Which operators carry a lower bound: 4 electrons in 6 orbitals of dimethylzinc with its C3–H9 bond stretched to 1.50 Å

Dimethylzinc (C₂H₆Zn, SMILES C[Zn]C, with its heavy atoms numbered from the left), with its C3–H9 bond stretched from 1.09 to 1.50 Å. Its heavy atoms lie in the xy plane. Bond lengths in Å: Zn–C3 2.04. We keep 4 electrons in 6 localized RHF/def2-SVP orbitals, and freeze the other 44. Filled in the mean field: 1 = σ(Zn–C3), 2 = σ(C3–H9). Empty: 3 = pz(Zn), 4 = p(Zn), 5 = σ*(C3–H9), 6 = σ*(Zn–C3).

Let a_p and b_p remove an up and a down electron from orbital p, and E_pq = a_p†a_q + b_p†b_q. Then H = Σ h_pq E_pq + ½ Σ (pq|rs) (E_pq E_rs − δ_qr E_ps) is defined by these rounded integrals, with h_pq = h_qp and (pq|rs) = (qp|rs) = (rs|pq). Any others are set to zero. That can drop small repulsion integrals, apart from their mean field, which we add to h. With that and the rounding, this H is only a model of the active space. Energies are in millihartree.
h11 = −1712, h22 = −1694, h33 = −723, h44 = −733, h55 = −1314, h66 = −832, h12 = −116, h14 = −18, h15 = −45, h16 = 208, h24 = 71, h25 = −163, h26 = 32, h45 = 1, h46 = −28, h56 = 55
(11|11) = 545, (11|22) = 351, (11|33) = 286, (11|44) = 287, (11|55) = 388, (11|66) = 428, (22|22) = 542, (22|33) = 192, (22|44) = 204, (22|55) = 533, (22|66) = 298, (33|33) = 340, (33|44) = 299, (33|55) = 198, (33|66) = 279, (44|44) = 338, (44|55) = 208, (44|66) = 279, (55|55) = 570, (55|66) = 329, (66|66) = 370
(12|12) = 19, (13|13) = 19, (14|14) = 18, (15|15) = 23, (16|16) = 89, (24|24) = 10, (25|25) = 154, (26|26) = 9, (34|34) = 20, (36|36) = 23, (45|45) = 6, (46|46) = 23, (56|56) = 14
(11|12) = 14, (11|15) = 4, (11|16) = −78, (11|24) = −8, (11|25) = 99, (11|26) = −15, (11|45) = −13, (22|12) = 27, (22|14) = 8, (22|15) = 23, (22|16) = −69, (22|24) = −49, (22|25) = −16, (22|26) = −10, (22|46) = 15, (33|16) = 30, (33|24) = 10, (33|25) = 27, (33|26) = −8, (44|16) = 29, (44|24) = 13, (44|25) = 23, (44|26) = −8, (55|12) = 21, (55|14) = 4, (55|15) = 17, (55|16) = −93, (55|24) = −50, (55|25) = 6, (55|26) = −11, (55|45) = −5, (55|46) = 11, (55|56) = 7, (66|12) = 9, (66|16) = −53, (66|24) = −5, (66|25) = 77, (66|26) = −10, (66|45) = −12
(12|14) = 7, (12|15) = 19, (12|16) = −7, (12|24) = −3, (12|25) = 5, (12|26) = −7, (12|46) = 11, (12|56) = −11, (13|36) = 18, (14|15) = 5, (14|25) = −6, (14|26) = 4, (14|46) = 18, (15|16) = −3, (15|24) = −4, (15|26) = −9, (15|46) = 10, (15|56) = −14, (16|24) = 16, (16|25) = −44, (16|45) = 12, (24|25) = 4, (24|46) = −3, (25|45) = −28, (25|46) = −6, (25|56) = −6, (26|56) = 9

E₀ is the lowest energy of this finite-basis H for 4 electrons with total spin 0. ⟨H⟩ is linear in the moments γ_pq = ⟨E_pq⟩ and Γ(pq|rs) = ⟨E_pq E_rs⟩ − δ_qr γ_ps, the spin-free one- and two-electron reduced density matrices (RDMs). As H is real, we can take the state to be real, with γ_pq = γ_qp and Γ(pq|rs) = Γ(rs|pq) = Γ(qp|sr). Minimizing ⟨H⟩ over all values of the moments that meet a chosen set of necessary conditions is a semidefinite program, and gives a lower bound (the variational 2-RDM method, or bootstrap).

Our operators are the excitations E_pq, the triplet excitations M_pq = √6 b_p†a_q, the singlet pairs S_pq = b_q a_p + b_p a_q, the triplet pairs T_pq = √6 a_q a_p, the hole pairs S† and T†, and c_p = √2 a_p and c†. The square roots only clear fractions. Averaging a state over all directions of its spin leaves γ and Γ unchanged, so we always do so, for trial states too. Then γ and Γ determine the averages of our operators' products. Normal ordering gives
⟨M_pq†M_rs⟩ = 3δ_pr γ_qs − Γ(qp|rs) − 2Γ(qs|rp)
⟨S_pq†S_rs⟩ = Γ(pr|qs) + Γ(ps|qr)
⟨T_pq†T_rs⟩ = Γ(pr|qs) − Γ(ps|qr)
For holes, add 2δ_pq w_rs + 2δ_rs w_pq − δ_ps w_rq − δ_rq w_ps to each Γ(pq|rs), where w = δ − γ.

The N-representability conditions that we impose are:
- Sum rules, two for the number of electrons and one for the total spin: R = Σ γ_pp − 4, R_pq = Σ_r Γ(pq|rr) − 3γ_pq and V_pq = Σ_r Γ(pr|rq) are zero.
- Box bounds: 0 ≤ γ_pp ≤ 2, 0 ≤ Γ(pp|qq) ≤ 4, and any other γ is within ±1 and Γ within ±2.
- ⟨A†A⟩ ≥ 0 for each single operator A above.
- The square O†O has ⟨O†O⟩ ≥ 0 for every real combination O of the operators in a chosen basis, so that their moment matrix ⟨A†B⟩ is positive semidefinite. It has a block for each type of operator, and the constant 1 counts as type E. Complete blocks give the P (S, T), Q (S†, T†) and G (E, M) conditions.

This H is small enough to diagonalize, so we do that first. To make a trial state, we take the main kets of the exact lowest state, and optimize and round their amplitudes. This trial state, which we don't normalize, gives an upper bound. In its kets, pq creates the singlet pair a_p†b_q† + a_q†b_p†, and pp creates a_p†b_p†.
ψ = 500|11 22⟩ − 80|11 55⟩ − 30|22 66⟩ + 9|16 25⟩ − 8|22 55⟩ − 7|22 33⟩ − 7|22 44⟩ − 6|11 45⟩ + 6|55 66⟩ − 5|12 56⟩ + 4|11 25⟩ − 4|12 45⟩ − 4|12 55⟩ − 4|16 24⟩ − 3|11 44⟩ + 3|11 56⟩ + 3|16 22⟩ − 3|22 45⟩ + 2|12 46⟩ − 2|16 55⟩
Its energy is U ≈ −4394.881, and its correlation energy, counted from its first ket, is 36. The orbitals hold 1.99, 1.95, 0.00, 0.00, 0.05 and 0.01 electrons. By the gap we mean U minus the lower bound, and by a gain or loss a rise or fall of the lower bound. We also use E₀ to judge our progress and decide when to stop.

We start with all 157 operators in the basis. The bound is then −4396.119, and the gap is 1.238. Adding the T1 and T2 conditions as well, ⟨O†O + OO†⟩ ≥ 0 for every cubic O, would leave 0.223. The question is which of our operators the bound needs, if we let the gap grow to a limit of about 10. Choices are made before rounding, and ties or very near ties are broken arbitrarily. Gains, losses and computed bounds follow from the rounded gaps, so a very small gain or loss shows as zero. Moments, matrix entries, weights and other diagnostics are each rounded from unrounded values, so they can disagree in the last digits, or show as zero when small. Numbers are computed in floating point unless they are called proved. Proved bounds are rounded outwards, and the windows between them come from the printed numbers, as do percentages. By the minimizer we mean the optimal moments, taken near their analytic centre if they aren't unique.

Leaving aside the smallest blocks:
block | operators | gap without it | gap with no other block
E | 37 | 34.4 | 31.7
M | 36 | 2.358 | 267.4
S | 21 | 2.566 | 2478
S† | 21 | 2.052 | 2577
T | 15 | 1.663 | 6003
T† | 15 | 1.238 | 6131

The dual solution is a certificate: it writes ⟨H⟩ as the bound plus nonnegative terms, such as weighted squares. A term's slack is its value in ψ, so the slacks add up to the gap and show where the bound, or ψ, falls short. In a tight certificate, an operator's square can therefore have a large weight only if the operator nearly annihilates ψ. A certificate's split into squares isn't unique, so squares that we quote in different places can come from different splits.

These are some of the certificate's main squares:
weight | operator | slack
322 | E16 + 0.19 E24 − 0.18 E25 + 0.39 + … | 0.11
258 | E25 − 0.19 E22 + 0.18 E11 + 0.16 E52 + … | 0.20
109 | E22 + E55 + 0.48 E12 − 1.98 + … | 0.29
52 | S55 + 0.45 S45 + 0.17 S25 + 0.17 S22 + … | 0.03
51 | S11† + 0.27 S22† + 0.15 S25† − 0.13 S16† + … | 0.05
37 | M16 − 0.4 M25 + 0.4 M24 − 0.14 M44 + … | 0.04
Since E16 takes an electron from the nearly empty σ*(Zn–C3), it nearly annihilates ψ, and its square averages to only 0.012 there.
To see why E25 and E52 go together, note that E25|11 55⟩ = E52|11 22⟩. These kets have amplitudes −80 and 500 in ψ, so they cancel in E25 + 0.16 E52. Its square averages to 0.0051 in ψ, against 0.055 for E25 alone.
The sum E22 + E55 counts the electrons in σ(C3–H9) and σ*(C3–H9) together, and that number fluctuates much less than its parts: its variance is 0.0021 in ψ, against 0.10 for E22 alone.

Losses from leaving out sum rules instead: the R_pp → 0.000; the other R_pq → 0.000; the spin rules → 0.053; all but R → 0.257.

We first remove the whole of blocks T†, c and c†, which leaves a gap of 1.238. We then try removing each operator in turn, and drop E13, E23, E31, E32, E33, E34, E35, E36, E43, E53, E63, M13, M23, M31, M32, M33, M34, M35, M36, M43, M53, M63, S13, S23, S34, S35, S36, S13†, S14†, S15†, S23†, S26†, S34†, S35†, S36†, S46†, T13, T23, T34, T35, T36, T45 and T56, which add little. That leaves a gap of 1.285. From here we remove one operator at a time. Removing an operator is like adding an infinite ε to its diagonal entry in the moment matrix. As ε grows, the bound falls at the rate Z, the operator's diagonal entry in the certificate's Gram matrix. But Z shrinks as other operators take over, at first over the range r = −Z/(dZ/dε). So Zr is a rough guide to the loss. It is usually too low, and far too low if the others can't take over fully. One extra solve gives Z and r for every operator, from the interior-point solver's Hessian on the central path at a barrier weight of gap/200. The first time, we try every removal by solving again. After that we try the four with the least Zr, five at random, and those that lost least when last tried. We take the one that loses least, and the tables show it with a random sample of the others that we tried.

Next we remove these, with the gap after each: S16† → 1.293; M42 → 1.303; S12† → 1.314; M21 → 1.324; S56† → 1.337; S26 → 1.352; M26 → 1.366; M51 → 1.377; M41 → 1.392; E46 → 1.411; S24† → 1.423; S15 → 1.445; M62 → 1.476; M45 → 1.513; T12 → 1.557; M65 → 1.603; T46 → 1.638.

With 70 operators left, the gap is 1.638. We try 10 removals, and show 6.
operator | Z | r | Zr | loss
E22 | 146 | 0.0064 | 0.93 | 131.0
E62 | 0.028 | 1.7 | 0.048 | 0.072
M46 | 1.1 | 0.021 | 0.023 | 0.254
M64 | 5.5 | 0.0049 | 0.027 | 0.036
S14 | 13 | 0.0023 | 0.030 | 0.037
S25 | 5.0 | 0.0037 | 0.019 | 0.086
We remove M64, which moves an electron from p(Zn) to σ*(Zn–C3) and flips its spin.
The new minimizer has Γ(44|55) = 0.0035 (0.0006 in ψ) and Γ(44|56) = −0.0014 (−0.0002 in ψ; coefficient 0 in ⟨H⟩). For A = M54, B = M64, C = M22 and D = M46,
⟨A†A⟩ = 3γ44 − 2Γ(44|55) − Γ(45|54) = 0.00233
⟨A†B⟩ = −2Γ(44|56) − Γ(45|64) = 0.00278, ⟨B†B⟩ = 3γ44 − 2Γ(44|66) − Γ(46|64) = 0.0063
⟨A†C⟩ = −Γ(22|45) − 2Γ(24|52) = 0.0032, ⟨B†C⟩ = −Γ(22|46) − 2Γ(24|62) = 0.0001, ⟨C†C⟩ = 3γ22 − 3Γ(22|22) = 0.009
⟨A†D⟩ = −3Γ(45|46) = 0.0016, ⟨B†D⟩ = −3Γ(46|46) = −0.0087, ⟨C†D⟩ = −Γ(22|46) − 2Γ(24|62) = 0.0001, ⟨D†D⟩ = 3γ66 − 2Γ(44|66) − Γ(46|64) = 0.033
So O = A − 0.6B − 0.3C − 0.2D has ⟨O†O⟩ = −0.0012, against 0.0027 in ψ.

Next we remove S14, which leaves a gap of 1.709.

With 68 operators left, the gap is 1.709. We try 11 removals, and show 6.
operator | Z | r | Zr | loss
M14 | 2.4 | 0.0089 | 0.021 | 0.058
S11 | 0.39 | 1.5 | 0.59 | 1.30
S24 | 10 | 0.0024 | 0.024 | 0.052
S25 | 5.2 | 0.0037 | 0.019 | 0.091
S45† | 0.065 | 1.4 | 0.091 | 0.096
T26 | 6.9 | 0.017 | 0.12 | 0.127
We remove S24, which takes a singlet pair from σ(C3–H9) and p(Zn).
The new minimizer has Γ(26|46) = −0.0010 (0.0000 in ψ; coefficient 0 in ⟨H⟩), Γ(16|16) = −0.129 (−0.120 in ψ; coefficient 89 in ⟨H⟩, counting every term with this moment), Γ(11|11) = 1.98, Γ(12|14) = −0.004, Γ(22|44) = 0.0011, Γ(24|42) = 0 and Γ(66|66) = 0.0085. For O = S66 + 0.8 S24 + 0.07 S11,
⟨O†O⟩ = 2Γ(66|66) + 0.64[Γ(22|44) + Γ(24|42)] + 0.0098Γ(11|11) + 3.2Γ(26|46) + 0.28Γ(16|16) + 0.224Γ(12|14) = 0.0170 + 0.0007 + 0.0194 − 0.0032 − 0.0361 − 0.0009 = −0.0031, against 0.0013 in ψ.

Next we remove these, with the gap after each: M14 → 1.816; E62 → 1.883.

With 65 operators left, the gap is 1.883. We try 12 removals, and show 5.
operator | Z | r | Zr | loss
S25 | 4.8 | 0.0046 | 0.022 | 0.099
S46 | 56 | 0.0053 | 0.30 | 0.185
S56 | 13 | 0.0043 | 0.056 | 0.212
S33† | 0.037 | 2.4 | 0.089 | 0.095
S45† | 0.056 | 1.4 | 0.078 | 0.075
We remove S45†, which puts a singlet pair into p(Zn) and σ*(C3–H9).
The new minimizer has Γ(25|25) = −0.320 (−0.311 in ψ; coefficient 154 in ⟨H⟩) and γ25 = 0.0111 (0.0132 in ψ; coefficient −326 in ⟨H⟩). For A = S22†, B = S25†, C = S55† and D = S45†,
⟨A†A⟩ = 4 − 4γ22 + 2Γ(22|22) = 0.10702
⟨A†B⟩ = −2γ25 + 2Γ(22|25) = 0.00603, ⟨B†B⟩ = 2 − γ22 − γ55 + Γ(22|55) + Γ(25|52) = 0.0054
⟨A†C⟩ = 2Γ(25|25) = −0.6398, ⟨B†C⟩ = −2γ25 + 2Γ(25|55) = −0.0273, ⟨C†C⟩ = 4 − 4γ55 + 2Γ(55|55) = 3.883
⟨A†D⟩ = 2Γ(24|25) = −0.0545, ⟨B†D⟩ = −γ24 + Γ(24|55) + Γ(25|54) = 0.006, ⟨C†D⟩ = −2γ45 + 2Γ(45|55) = 0.001, ⟨D†D⟩ = 2 − γ44 − γ55 + Γ(44|55) + Γ(45|54) = 1.94
So O = A − 0.3B + 0.16C + 0.03D has ⟨O†O⟩ = −0.00044, against 0.00084 in ψ.

Next we remove these, with the gap after each: S33† → 2.045; S25 → 2.113; M12 → 2.216; S44† → 2.352; M56 → 2.490; E44 → 2.605.

With 58 operators left, the gap is 2.605. We try 10 removals, and show 7.
operator | Z | r | Zr | loss
E61 | 2.5 | 2.0 | 5.0 | 9.20
E64 | 7.9 | 0.0062 | 0.049 | 23.59
E66 | 37 | 0.011 | 0.41 | 72.7
M52 | 0.78 | 0.46 | 0.36 | 1.78
M66 | 32 | 0.0013 | 0.042 | 0.116
S25† | 6.1 | 0.014 | 0.085 | 0.290
T14 | 28 | 0.0087 | 0.24 | 0.156
We remove M66, which flips the spin in σ*(Zn–C3).
The new minimizer has Γ(46|65) = −0.007 (0.000 in ψ; coefficient 0 in ⟨H⟩) and Γ(44|55) = 0.005 (0.001 in ψ). For A = M54, B = M66 and C = M11,
⟨A†A⟩ = 3γ44 − 2Γ(44|55) − Γ(45|54) = 0.004
⟨A†B⟩ = −Γ(45|66) − 2Γ(46|65) = 0.0090, ⟨B†B⟩ = 3γ66 − 3Γ(66|66) = 0.011
⟨A†C⟩ = −Γ(11|45) − 2Γ(14|51) = 0.001, ⟨B†C⟩ = −Γ(11|66) − 2Γ(16|61) = −0.009, ⟨C†C⟩ = 3γ11 − 3Γ(11|11) = 0.013
So O = A − 0.9B − 0.5C has ⟨O†O⟩ = −0.0091, against 0.0041 in ψ.

With 57 operators left, the gap is 2.721. We try 12 removals, and show 6.
operator | Z | r | Zr | loss
E45 | 1.2 | 0.061 | 0.073 | 0.94
E61 | 2.6 | 2.0 | 5.2 | 9.45
S44 | 76 | 0.029 | 2.2 | 92.9
T14 | 22 | 0.0080 | 0.18 | 0.136
T24 | 15 | 0.0045 | 0.068 | 0.262
T26 | 8.3 | 0.015 | 0.12 | 0.126
We remove T26, which takes a triplet pair from σ(C3–H9) and σ*(Zn–C3).
The new minimizer has Γ(12|46) = −0.0045 (−0.0012 in ψ; coefficient 22 in ⟨H⟩) and Γ(16|42) = 0.0034 (0.0015 in ψ; coefficient 32 in ⟨H⟩). For A = T14, B = T26 and C = T15,
⟨A†A⟩ = Γ(11|44) − Γ(14|41) = 0.0020
⟨A†B⟩ = Γ(12|46) − Γ(16|42) = −0.0079, ⟨B†B⟩ = Γ(22|66) − Γ(26|62) = 0.024
⟨A†C⟩ = Γ(11|45) − Γ(14|51) = 0.013, ⟨B†C⟩ = Γ(12|56) − Γ(16|52) = 0.035, ⟨C†C⟩ = Γ(11|55) − Γ(15|51) = 0.15
So O = A + 0.5B − 0.2C has ⟨O†O⟩ = −0.0061, against 0.0015 in ψ.

Next we remove T14, which leaves a gap of 2.865.

With 55 operators left, the gap is 2.865. We try 11 removals, and show 7.
operator | Z | r | Zr | loss
1 | 815 | 0.0034 | 2.8 | 125.0
E42 | 0.37 | 2.3 | 0.85 | 1.44
E55 | 151 | 0.025 | 3.8 | 371
E64 | 14 | 0.0051 | 0.071 | 23.66
M11 | 5.7 | 0.014 | 0.080 | 0.13
M15 | 1.3 | 0.039 | 0.051 | 0.16
M54 | 11 | 0.0076 | 0.084 | 0.17
We remove M11, which flips the spin in σ(Zn–C3). That makes the constant matter more: its loss rises from 125.0 to 524.
The new minimizer has this moment matrix. For A = M11, B = M22 and C = M54,
⟨A†A⟩ = 3γ11 − 3Γ(11|11) = 0.012
⟨A†B⟩ = −Γ(11|22) − 2Γ(12|21) = −0.0153, ⟨B†B⟩ = 3γ22 − 3Γ(22|22) = 0.013
⟨A†C⟩ = −Γ(11|45) − 2Γ(14|51) = 0.003, ⟨B†C⟩ = −Γ(22|45) − 2Γ(24|52) = 0.004, ⟨C†C⟩ = 3γ44 − 2Γ(44|55) − Γ(45|54) = 0.003
So O = A + B − 0.8C has ⟨O†O⟩ = −0.015, against 0.0087 in ψ.

With 54 operators left, the gap is 3.00. We try 13 removals, and show 7.
operator | Z | r | Zr | loss
E12 | 41 | 0.036 | 1.5 | 39.3
E51 | 0.16 | 1.4 | 0.22 | 0.44
M15 | 0.91 | 0.062 | 0.056 | 0.15
M54 | 10 | 0.0070 | 0.070 | 0.14
S16 | 6.9 | 0.020 | 0.14 | 77.1
S46 | 70 | 0.011 | 0.77 | 0.38
T24 | 15 | 0.0048 | 0.072 | 0.23
We remove M54, which moves an electron from p(Zn) to σ*(C3–H9) and flips its spin.
The new minimizer has Γ(44|55) = 0.008 (0.001 in ψ) and Γ(45|55) = 0.0072 (0.0041 in ψ; coefficient −10 in ⟨H⟩). For A = M54, B = M44 and C = M55,
⟨A†A⟩ = 3γ44 − 2Γ(44|55) − Γ(45|54) = 0
⟨A†B⟩ = −3Γ(44|45) = −0.005, ⟨B†B⟩ = 3γ44 − 3Γ(44|44) = 0.007
⟨A†C⟩ = 3γ45 − 3Γ(45|55) = −0.005, ⟨B†C⟩ = −Γ(44|55) − 2Γ(45|54) = −0.004, ⟨C†C⟩ = 3γ55 − 3Γ(55|55) = 0.005
So O = A + 0.6B + 0.6C has ⟨O†O⟩ = −0.011, against 0.0022 in ψ.

Next we remove M15, which leaves a gap of 3.27.

With 52 operators left, the gap is 3.27. We try 8 removals, and show 6.
operator | Z | r | Zr | loss
E42 | 0.43 | 2.3 | 1.0 | 1.65
S56 | 4.7 | 0.0059 | 0.028 | 0.15
S11† | 17 | 0.019 | 0.32 | 1.08
S25† | 4.9 | 0.012 | 0.059 | 0.12
S66† | 0.090 | 1.6 | 0.14 | 0.28
T24 | 11 | 0.0036 | 0.040 | 0.16
We remove S25†, which puts a singlet pair into σ(C3–H9) and σ*(C3–H9).
The new minimizer has Γ(12|15) = −0.009 (0.000 in ψ; coefficient 38 in ⟨H⟩). For A = S11†, B = S25† and C = S66†,
⟨A†A⟩ = 4 − 4γ11 + 2Γ(11|11) = 0.025
⟨A†B⟩ = 2Γ(12|15) = −0.019, ⟨B†B⟩ = 2 − γ22 − γ55 + Γ(22|55) + Γ(25|52) = 0.006
⟨A†C⟩ = 2Γ(16|16) = −0.27, ⟨B†C⟩ = 2Γ(26|56) = −0.02, ⟨C†C⟩ = 4 − 4γ66 + 2Γ(66|66) = 3.97
So O = A + B + 0.1C has ⟨O†O⟩ = −0.025, against 0.015 in ψ.

Next we remove S56, which leaves a gap of 3.54.

With 50 operators left, the gap is 3.54. We try 11 removals, and show 6.
operator | Z | r | Zr | loss
E45 | 1.8 | 0.051 | 0.092 | 1.72
E51 | 0.24 | 1.5 | 0.36 | 0.75
E54 | 35 | 0.0046 | 0.16 | 14.75
M44 | 5.1 | 0.011 | 0.056 | 32.1
S44 | 67 | 0.034 | 2.3 | 93.2
S66† | 0.062 | 1.5 | 0.093 | 0.16
We remove S66†, which puts a singlet pair into σ*(Zn–C3).
The new minimizer has Γ(15|15) = −0.08 (−0.03 in ψ; coefficient 23 in ⟨H⟩). For A = S11†, B = S22†, C = S55† and D = S66†,
⟨A†A⟩ = 4 − 4γ11 + 2Γ(11|11) = 0.026
⟨A†B⟩ = 2Γ(12|12) = 0.0132, ⟨B†B⟩ = 4 − 4γ22 + 2Γ(22|22) = 0.117
⟨A†C⟩ = 2Γ(15|15) = −0.154, ⟨B†C⟩ = 2Γ(25|25) = −0.650, ⟨C†C⟩ = 4 − 4γ55 + 2Γ(55|55) = 3.88
⟨A†D⟩ = 2Γ(16|16) = −0.276, ⟨B†D⟩ = 2Γ(26|26) = −0.06, ⟨C†D⟩ = 2Γ(56|56) = 0.02, ⟨D†D⟩ = 4 − 4γ66 + 2Γ(66|66) = 3.97
So O = A + 0.8B + 0.2C + 0.08D has ⟨O†O⟩ = −0.018, against 0.018 in ψ.

Next we remove T24, which leaves a gap of 3.90.

With 48 operators left, the gap is 3.90. We try 12 removals, and show 7.
operator | Z | r | Zr | loss
E25 | 254 | 0.11 | 28 | 103.5
E45 | 3.0 | 0.051 | 0.15 | 1.78
M44 | 6.0 | 0.011 | 0.066 | 32.1
S12 | 0.14 | 1.6 | 0.22 | 0.34
S11† | 5.5 | 0.053 | 0.29 | 0.73
T15 | 1.0 | 0.28 | 0.28 | 0.41
T25 | 6.1 | 0.016 | 0.10 | 0.13
We remove T25, which takes a triplet pair from σ(C3–H9) and σ*(C3–H9).
The new minimizer has Γ(12|65) = 0.008 (0.001 in ψ; coefficient −22 in ⟨H⟩). For A = T16 and B = T25,
⟨A†A⟩ = Γ(11|66) − Γ(16|61) = 0.0014
⟨A†B⟩ = Γ(12|65) − Γ(15|62) = 0.0069, ⟨B†B⟩ = Γ(22|55) − Γ(25|52) = 0.006
So O = A − 0.7B has ⟨O†O⟩ = −0.0053, against 0.0016 in ψ.

With 47 operators left, the gap is 4.03. We try 12 removals, and show 8.
operator | Z | r | Zr | loss
E25 | 255 | 0.11 | 28 | 103.5
E65 | 7.0 | 0.089 | 0.62 | 37.8
M22 | 5.2 | 0.031 | 0.16 | 0.45
M24 | 9.3 | 0.025 | 0.23 | 12.83
M44 | 6.0 | 0.011 | 0.066 | 32.1
S46 | 62 | 0.011 | 0.68 | 0.26
T15 | 1.4 | 0.31 | 0.43 | 0.51
T16 | 68 | 0.013 | 0.88 | 0.51
We remove S46, which takes a singlet pair from p(Zn) and σ*(Zn–C3).
The new minimizer has Γ(46|66) = −0.004 (0.000 in ψ; coefficient 0 in ⟨H⟩) and Γ(14|26) = −0.03 (0.01 in ψ; coefficient 8 in ⟨H⟩). For A = S46, B = S66 and C = S12,
⟨A†A⟩ = Γ(44|66) + Γ(46|64) = 0
⟨A†B⟩ = 2Γ(46|66) = −0.009, ⟨B†B⟩ = 2Γ(66|66) = 0.02
⟨A†C⟩ = Γ(14|26) + Γ(16|24) = −0.10, ⟨B†C⟩ = 2Γ(16|26) = −0.04, ⟨C†C⟩ = Γ(11|22) + Γ(12|21) = 1.94
So O = A + 0.3B + 0.06C has ⟨O†O⟩ = −0.010, against 0.0051 in ψ.

Next we remove S12, which leaves a gap of 4.34.

With 45 operators left, the gap is 4.34. We try 10 removals, and show 9.
operator | Z | r | Zr | loss
E11 | 79 | 0.079 | 6.2 | 670
E45 | 3.0 | 0.054 | 0.16 | 1.82
E61 | 2.8 | 2.0 | 5.6 | 10.21
M16 | 62 | 0.071 | 4.4 | 4.97
M22 | 5.2 | 0.038 | 0.20 | 0.46
M44 | 8.1 | 0.013 | 0.11 | 32.2
S22 | 1.2 | 0.69 | 0.83 | 19.08
T15 | 1.3 | 0.32 | 0.42 | 0.45
T16 | 66 | 0.013 | 0.86 | 0.45
We remove T15, which takes a triplet pair from σ(Zn–C3) and σ*(C3–H9).

Next we remove these, with the gap after each: T16 → 4.79; M22 → 5.21.

With 42 operators left, the gap is 5.21. We try 10 removals, and show 9.
operator | Z | r | Zr | loss
E11 | 87 | 0.10 | 8.7 | 676
E22 | 168 | 0.087 | 15 | 1215
E42 | 0.57 | 2.8 | 1.6 | 2.60
M46 | 2.4 | 0.10 | 0.24 | 0.77
M55 | 12 | 0.017 | 0.20 | 0.60
S33 | 95 | 0.026 | 2.5 | 195.6
S44 | 56 | 0.049 | 2.7 | 93.5
S11† | 2.7 | 0.052 | 0.14 | 0.37
S22† | 11 | 0.020 | 0.22 | 0.37
We remove S11†, which puts a singlet pair into σ(Zn–C3).

Next we remove these, with the gap after each: S22† → 5.58; S55† → 5.58.

With 39 operators left, the gap is 5.58. We try 11 removals, and show 7.
operator | Z | r | Zr | loss
E16 | 263 | 0.13 | 34 | 132.8
E41 | 0.24 | 2.2 | 0.53 | 1.18
E66 | 77 | 0.034 | 2.6 | 355
M25 | 33 | 0.10 | 3.3 | 8.71
M46 | 2.1 | 0.11 | 0.23 | 0.83
M55 | 14 | 0.018 | 0.25 | 0.75
S66 | 13 | 0.018 | 0.23 | 111.0
We remove M55, which flips the spin in σ*(C3–H9).

With 38 operators left, the gap is 6.33. We try 10 removals, and show 8.
operator | Z | r | Zr | loss
E11 | 91 | 0.10 | 9.1 | 678
E16 | 260 | 0.13 | 34 | 138.8
E41 | 0.25 | 2.2 | 0.55 | 1.20
E42 | 0.57 | 3.0 | 1.7 | 2.57
M24 | 6.1 | 0.030 | 0.18 | 13.13
M46 | 2.3 | 0.10 | 0.23 | 0.73
S22 | 0.88 | 0.91 | 0.80 | 19.50
S66 | 13 | 0.019 | 0.25 | 110.7
We remove M46, which moves an electron from σ*(Zn–C3) to p(Zn) and flips its spin.

With 37 operators left, the gap is 7.06. We try 14 removals, and show 7.
operator | Z | r | Zr | loss
E24 | 63 | 0.070 | 4.4 | 84.0
E41 | 0.26 | 2.1 | 0.55 | 1.17
E66 | 68 | 0.039 | 2.7 | 355
M61 | 0.44 | 4.6 | 2.0 | 2.43
S16 | 12 | 0.025 | 0.30 | 77.0
S45 | 12 | 0.037 | 0.44 | 1.89
S66 | 12 | 0.015 | 0.18 | 110.4
We remove E41, which moves an electron from σ(Zn–C3) to p(Zn).

Every removal that we try now would take the gap past our limit, so we stop. A check of all the removals shows that the cheapest, of E51, would raise it to 10.22. We end with these 36 operators, for which the bound is −4403.11 and the gap is 8.23:
Block E: all but E13, E23, E31, E32, E33, E34, E35, E36, E41, E43, E44, E46, E53, E62 and E63
Block M: M16, M24, M25, M44, M52, M61
Block S: S11, S16, S22, S33, S44, S45, S55, S66

Losses don't add. Two operators that can stand in for each other lose more together than the sum, and two that need each other lose less. We try a random 40 of the 429 pairs that share an orbital or a block. These are the three that lose most relative to the sum, the two that lose least, and three more at random:
A | B | without A | without B | without both
E11 | E55 | 681 | 1103 | 1666
E11 | S16 | 681 | 145.3 | 1198
E12 | E16 | 92.4 | 143.7 | 271.6
E15 | E51 | 140.0 | 1.99 | 621
E15 | E64 | 140.0 | 268.0 | 369
E25 | S22 | 218.4 | 19.67 | 238.4
E26 | E65 | 264.7 | 60.4 | 287.5
E45 | E61 | 15.85 | 9.24 | 70.3

The sum-of-squares certificate for the conditions that we chose, rounded to rational numbers and verified in exact arithmetic, proves E₀ ≥ −4403.11. These are some of its main squares:
weight | operator | slack
290 | E16 − 0.41 E11 − 0.4 E55 + 1.45 + … | 0.4
256 | E25 − 0.23 E22 + 0.18 E52 + 0.2 + … | 0.7
135 | E22 + 0.88 E55 + 0.37 E12 − 1.45 + … | 0.8
76 | M16 + 0.31 M24 − 0.31 M25 − 0.08 M61 + … | 0.2
27 | M25 + 0.19 M44 − 0.18 M52 − 0.03 M24 + … | 0.1
18 | S55 + 0.56 S66 + 0.54 S45 + 0.28 S16 + … | 0.4
Since E25 takes an electron from the nearly empty σ*(C3–H9), it nearly annihilates ψ, and its square averages to only 0.055 there.

With the trial state, we have proved −4403.11 ≤ E₀ ≤ −4394.88, a window of 8.23, or 23% of ψ's correlation energy. Our earlier diagonalization gave E₀ ≈ −4395.10, so the lower bound is off by 8.01 and the upper by 0.22.